A lower bound from overlapping impurity models for a 12-site piece of the triangular lattice in the Hubbard model

The sites, with one orbital each, lie on a triangular grid:

 1   2   3   4
       5   6   7   8
     9  10      11  12

The 19 nearest-neighbour bonds are 1–2–3–4, 5–6–7–8, 9–10, 11–12, 2–5, 3–5, 3–6, 4–6, 4–7, 5–9, 5–10, 6–10, 7–11, 8–11 and 8–12. The Hamiltonian is H = −t Σ hᵢⱼ + U Σ nᵢ↑nᵢ↓, where hᵢⱼ = Σσ (c†ᵢσ cⱼσ + h.c.) hops along a bond. Here t = 1 and U = 2, so energies are in units of t.

We bound E₀, the lowest energy of this finite lattice model with 12 electrons, by writing H as small impurity models plus free electrons.

Bounds are rounded outwards (lower ones down, upper ones up). Gaps and their percentages come from the printed numbers.

The one-electron levels are −3.686, −2.600, −1.414, −1.255, −0.092, 0.498, 0.604, 1, 1.414, 1.472, 1.852 and 2.205, so 12 free electrons close a shell below a gap of 0.106. The best determinant found, with Sᶻ = 1, gives −11.151 and a Lanczos vector of spin 1 over 853,776 determinants gives E₀ ≤ −11.687. The difference, 0.536, serves as the correlation energy.

Let P be the spin-summed density matrix of free electrons at a temperature τ. For τ = 1, the best of seven tried for single sites, the chemical potential is 0.20 and the occupations, each rounded from its full value, are 1.96, 1.89, 1.67, 1.62, 1.14, 0.85, 0.80, 0.62, 0.46, 0.44, 0.32 and 0.24. In P, site i is tied to just one other orbital, its bath fᵢ ∝ Σ Pᵢⱼcⱼ over j ≠ i. Since 2n↑n↓ = (n − 1)² + (n − 1), we take from H, for each site, the two-orbital piece (nᵢ − 1)² − vΣσ(c†ᵢσfᵢσ + h.c.) + a(nᵢ − 1) + b(Σσ f†ᵢσfᵢσ − 1), with fᵢ normalized. What remains has no interaction, and the lowest energies of all the parts add up to a lower bound, although the fᵢ overlap. A piece's lowest energy is taken over all electron numbers. Below, fᵢ is row i of 100P, rounded and without its smallest entries, for the first of the equivalent sites; v, a and b are tuned; and the slack is the piece's mean in the symmetry-averaged trial state less its bound.

sites | fᵢ ∝ | v | a | b | energy ≥ | slack
1 | 41c₂ − 3c₃ − 3c₆ − 2c₅ − 2c₉ | 0.32 | −0.64 | −0.19 | −0.3435 | 0.083
2 | 41c₁ + 35c₃ + 33c₅ − 7c₁₀ − 6c₆ − 5c₄ − 4c₇ − 3c₉ | 0.64 | −0.5 | −0.48 | −0.8743 | 0.056
3 | 35c₂ + 33c₄ + 30c₅ + 28c₆ − 9c₁₀ − 7c₉ − 5c₇ − 3c₁ − 3c₈ − 3c₁₁ | 0.53 | −0.35 | −0.47 | −0.6811 | 0.089
4 | 34c₇ + 33c₃ + 33c₆ − 8c₅ − 6c₁₀ − 5c₂ − 4c₈ − 4c₉ − 4c₁₁ − 4c₁₂ | 0.53 | −0.38 | −0.45 | −0.6729 | 0.094
5 | 34c₉ + 33c₂ + 33c₁₀ + 30c₃ + 26c₆ − 8c₄ − 6c₇ − 2c₁ | 0.65 | −0.26 | −0.67 | −0.9240 | 0.084
6 | 33c₄ + 32c₁₀ + 31c₇ + 28c₃ + 26c₅ − 6c₂ − 5c₉ − 3c₁ − 3c₈ − 3c₁₁ − 3c₁₂ | 0.59 | −0.34 | −0.54 | −0.7885 | 0.116
7 | 34c₄ + 33c₈ + 33c₁₁ + 31c₆ − 6c₅ − 5c₃ − 5c₁₂ − 4c₂ − 2c₉ − 2c₁₀ | 0.65 | −0.48 | −0.6 | −0.8980 | 0.108
8, 11 | 36c₁₁ + 36c₁₂ + 33c₇ − 4c₄ − 3c₃ − 3c₆ | 0.54 | −0.19 | −0.52 | −0.7117 | 0.121
9 | 38c₁₀ + 34c₅ − 7c₃ − 5c₆ − 4c₄ − 3c₂ − 2c₁ − 2c₇ | 0.4 | −0.48 | −0.28 | −0.4500 | 0.103
10 | 38c₉ + 33c₅ + 32c₆ − 9c₃ − 7c₂ − 6c₄ − 2c₇ | 0.56 | −0.43 | −0.48 | −0.7270 | 0.080
12 | 36c₈ + 36c₁₁ − 5c₇ − 4c₄ − 3c₆ | 0.48 | −0.46 | −0.38 | −0.5849 | 0.103

The 12 pieces add up to at least −8.3676. H's one-body matrix less theirs has eigenvalues e = −0.395, 0.450, 0.592, 0.673, 0.731, 0.732, 0.734 (twice), 1.195, 1.294, 1.585 and 1.954, and the remainder is Σ e(n − 1) over those orbitals. With 12 electrons Σ e(n − 1) is at least −4.713, so E₀ ≥ −4.713 − 8.3676 = −13.0806. The 12 pieces' slacks add up to 1.158, which is 83% of the 1.3936 between this and the upper bound. The pieces take so much hopping that the gap at the Fermi level shrinks from 0.106 to almost nothing in the remainder.

With P unrounded, τ sets how far the baths reach. A piece can also be a bond with its baths (orthogonalized to it and each other), any one-body terms and tuned shares of U. Each bound is found and verified in about 0.2 s for sites and 2.0 s for bonds, and gaps are shares of the correlation energy.

τ | neighbours' share of Σ Pᵢⱼ², i ≠ j | E₀ ≥ from 12 sites | gap | E₀ ≥ from 19 bonds | gap
0.1 | 84% | −13.409 | 321% | −12.474 | 147%
0.2 | 85% | −13.317 | 304% | −12.477 | 147%
0.3 | 88% | −13.280 | 297% | −12.456 | 143%
0.5 | 92% | −13.131 | 269% | −12.434 | 139%
0.7 | 95% | −13.038 | 252% | −12.424 | 138%
1 | 97% | −13.025 | 250% | −12.415 | 136%
2 | 99.6% | −13.059 | 256% | −12.461 | 144%

Without baths, the bounds and gaps are −16.469 (892%) for sites, −15.604 (731%) for bonds and −13.918 (416%) for triples. At best, −12.415 ≤ E₀ ≤ −11.687. At other U, the best of those temperatures give:

U | best determinant | E₀ ≤ | τ | E₀ ≥ from sites | gap | τ | E₀ ≥ from bonds | gap
0.5 | −15.5212 | −15.5683 | 0.5 | −15.9290 | 766% | 0.1 | −15.7225 | 327%
1 | −14.028 | −14.161 | 0.7 | −14.869 | 532% | 0.1 | −14.513 | 265%
4 | −6.749 | −8.008 | 2 | −10.427 | 192% | 2 | −9.303 | 103%
8 | −3.649 | −4.638 | 2 | −7.356 | 275% | 2 | −5.852 | 123%